Ground-state bootstrap of an anharmonic well in a magnetic field

A spinless particle of unit mass and charge moves in ℝ², with ħ = 1, in a uniform field B = 1 across the plane. H = ½(p − A)² + V, with A = ½B(−y, x) and
  V = 0.5x² + 0.25x⁴ + y⁴ + 0.5x²y² + 0.5x³.
Bound the ground energy E₀ on both sides.

Bounds, including those on V and trial energies, are rounded outwards (lower ones down, upper ones up). Widths and growth factors come from the printed numbers, and keep two significant digits.

Expanded,
  H = 0.5p_x² + 0.5p_y² − 0.5xp_y + 0.5yp_x + 0.25x⁴ + 0.5x²y² + y⁴ + 0.5x³ + 0.625x² + 0.125y².
Means are averaged over the symmetry y → −y with complex conjugation. The equations of motion are
  i[H, x] = p_x + 0.5y
  i[H, y] = p_y − 0.5x
  i[H, p_x] = 0.5p_y − x³ − xy² − 1.5x² − 1.25x
  i[H, p_y] = −0.5p_x − x²y − 4y³ − 0.25y
and stationarity gives
  O = y: ⟨p_y⟩ − 0.5⟨x⟩ = 0
  O = p_x: 0.5⟨p_y⟩ − ⟨x³⟩ − ⟨xy²⟩ − 1.5⟨x²⟩ − 1.25⟨x⟩ = 0
  O = xy: ⟨xp_y⟩ + ⟨yp_x⟩ − 0.5⟨x²⟩ + 0.5⟨y²⟩ = 0
  O = xp_x: ⟨p_x²⟩ + 0.5⟨xp_y⟩ + 0.5⟨yp_x⟩ − ⟨x⁴⟩ − ⟨x²y²⟩ − 1.5⟨x³⟩ − 1.25⟨x²⟩ = 0
  O = yp_y: ⟨p_y²⟩ − 0.5⟨xp_y⟩ − 0.5⟨yp_x⟩ − ⟨x²y²⟩ − 4⟨y⁴⟩ − 0.25⟨y²⟩ = 0
No operator lowers the ground energy, so ⟨O†[H, O]⟩ ≥ 0:
  O = x − iy: −⟨xp_y⟩ + ⟨yp_x⟩ + 0.5⟨x²⟩ + 0.5⟨y²⟩ + 1 ≥ 0
  O = p_x + ip_y: −0.5⟨p_x²⟩ − 0.5⟨p_y²⟩ + ⟨x³p_y⟩ − ⟨x²yp_x⟩ + ⟨xy²p_y⟩ − 4⟨y³p_x⟩ + 1.5⟨x²p_y⟩ + 1.25⟨xp_y⟩ − 0.25⟨yp_x⟩ + 2⟨x²⟩ + 6.5⟨y²⟩ + 1.5⟨x⟩ + 0.75 ≥ 0
  O = p_x − ip_y: 0.5⟨p_x²⟩ + 0.5⟨p_y²⟩ − ⟨x³p_y⟩ + ⟨x²yp_x⟩ − ⟨xy²p_y⟩ + 4⟨y³p_x⟩ − 1.5⟨x²p_y⟩ − 1.25⟨xp_y⟩ + 0.25⟨yp_x⟩ + 2⟨x²⟩ + 6.5⟨y²⟩ + 1.5⟨x⟩ + 0.75 ≥ 0
  O = p_x − ix: −⟨p_x²⟩ + 0.5⟨xp_y⟩ − 0.5⟨yp_x⟩ − ⟨x⁴⟩ − ⟨x²y²⟩ − 1.5⟨x³⟩ + 0.25⟨x²⟩ + 0.5⟨y²⟩ + 1.5⟨x⟩ + 1.125 ≥ 0
  O = p_y − iy: −⟨p_y²⟩ + 0.5⟨xp_y⟩ − 0.5⟨yp_x⟩ − ⟨x²y²⟩ − 4⟨y⁴⟩ + 0.5⟨x²⟩ + 5.75⟨y²⟩ + 0.625 ≥ 0
Products of x and p are Weyl-ordered.

The lowest Landau level and V ≥ −0.001, which a sum of squares proves, give E₀ ≥ 0.499. With mixed moments, H equals 1.1 + v†Gv, where the positive pivots of G's Gaussian elimination show that it is a sum of squares:
  v = (p_y, ip_x, y², x², iy, x, 1), G = [0.5, −0.189, 0, 0, −0.726, −0.25, 0; −0.189, 0.5, −0.121, 0.093, 0.25, 0.645, 0.149; 0, −0.121, 1, 0.25, 0.007, 0, −0.467; 0, 0.093, 0.25, 0.25, −0.005, 0.25, −0.142; −0.726, 0.25, 0.007, −0.005, 1.059, 0.331, −0.009; −0.25, 0.645, 0, 0.25, 0.331, 0.909, 0.093; 0, 0.149, −0.467, −0.142, −0.009, 0.093, 0.271], pivots ≈ 0.50, 0.43, 0.97, 0.15, 0.0035, 0.0025, 0.014
So E₀ ≥ 1.1.

By themselves, squares O†O with O above weight 2 add nothing, since their leading terms can't cancel. They count in the rows that impose both ⟨O†O⟩ ≥ 0 and ⟨O†[H, O]⟩ ≥ 0. The weights are 1 for x and y and 2 for each momentum. The table has the least and greatest ⟨H⟩ that the constraints allow, for all O up to a weight, from exactly checked semidefinite duals. The width between them is relative to E₀ − min V ≈ 1.34.

constraints | free moments | lower | upper | width | seconds
squares only | 16 | 1.11 | none | — | 0.02
both, weight 2 | 13 | 1.11 | 1.73 | 0.46 | 0.04
both, weight 3 | 27 | 1.3412 | 1.367 | 0.019 | 0.1
both, weight 4 | 43 | 1.3434578 | 1.34374 | 2.1×10⁻⁴ | 0.5
both, weight 5 | 70 | 1.34346747 | 1.34346778 | 2.3×10⁻⁷ | 2

A trial state with 46 oscillator states a mode gives E₀ ≤ 1.34346750. With constraints left out at weight 3, each bound's distance from the opposite end of the best interval, [1.34346747, 1.34346750], grows by the factor in brackets:

restriction | lower | upper
momenta appear in no product | 1.3347 (×3.9) | 1.71 (×16)
no O above weight 2 mixes variables | 1.326 (×7.7) | 1.380 (×1.6)
⟨O†[H, O]⟩ ≥ 0 only to weight 2, stationarity kept | 1.11 (×100) | 1.73 (×16)
⟨O†O⟩ only to weight 2 | 1.12 (×99) | 1.72 (×16)

With ⟨H⟩ at most the trial state's energy, the constraints bound other means, beside uncertified values.

mean of | certified at weight 3 | an optimum with squares only
L = xp_y − yp_x | [0.0417, 0.0471] | 0.045
x² + y² | [0.698, 0.709] | 0.85
x | [−0.265, −0.253] | −0.28
x² − y² | [0.165, 0.181] | 0.17
(x² + y²)² | [0.977, 0.995] | 0.86

The trial states (x + iy)ᵐ exp(−(x² + y²)/4v) have energies
  m = 0: 0.25/v + 0.75v + 4.25v² ≤ 1.437 at v = 0.28
  m = 1: 0.5/v − 0.5 + 1.5v + 12.75v² ≤ 2.672 at v = 0.25
At B = 0, weight 3 and a trial state put the ground energy in [1.2625, 1.2652], so the diamagnetic shift is in [0.07826, 0.08097]. In other fields, at weight 3:

B | E₀ | ⟨xp_y − yp_x⟩
0.5 | [1.282, 1.312] | [0.015, 0.035]
1.5 | [1.435, 1.457] | [0.058, 0.079]
2 | [1.561, 1.578] | [0.075, 0.096]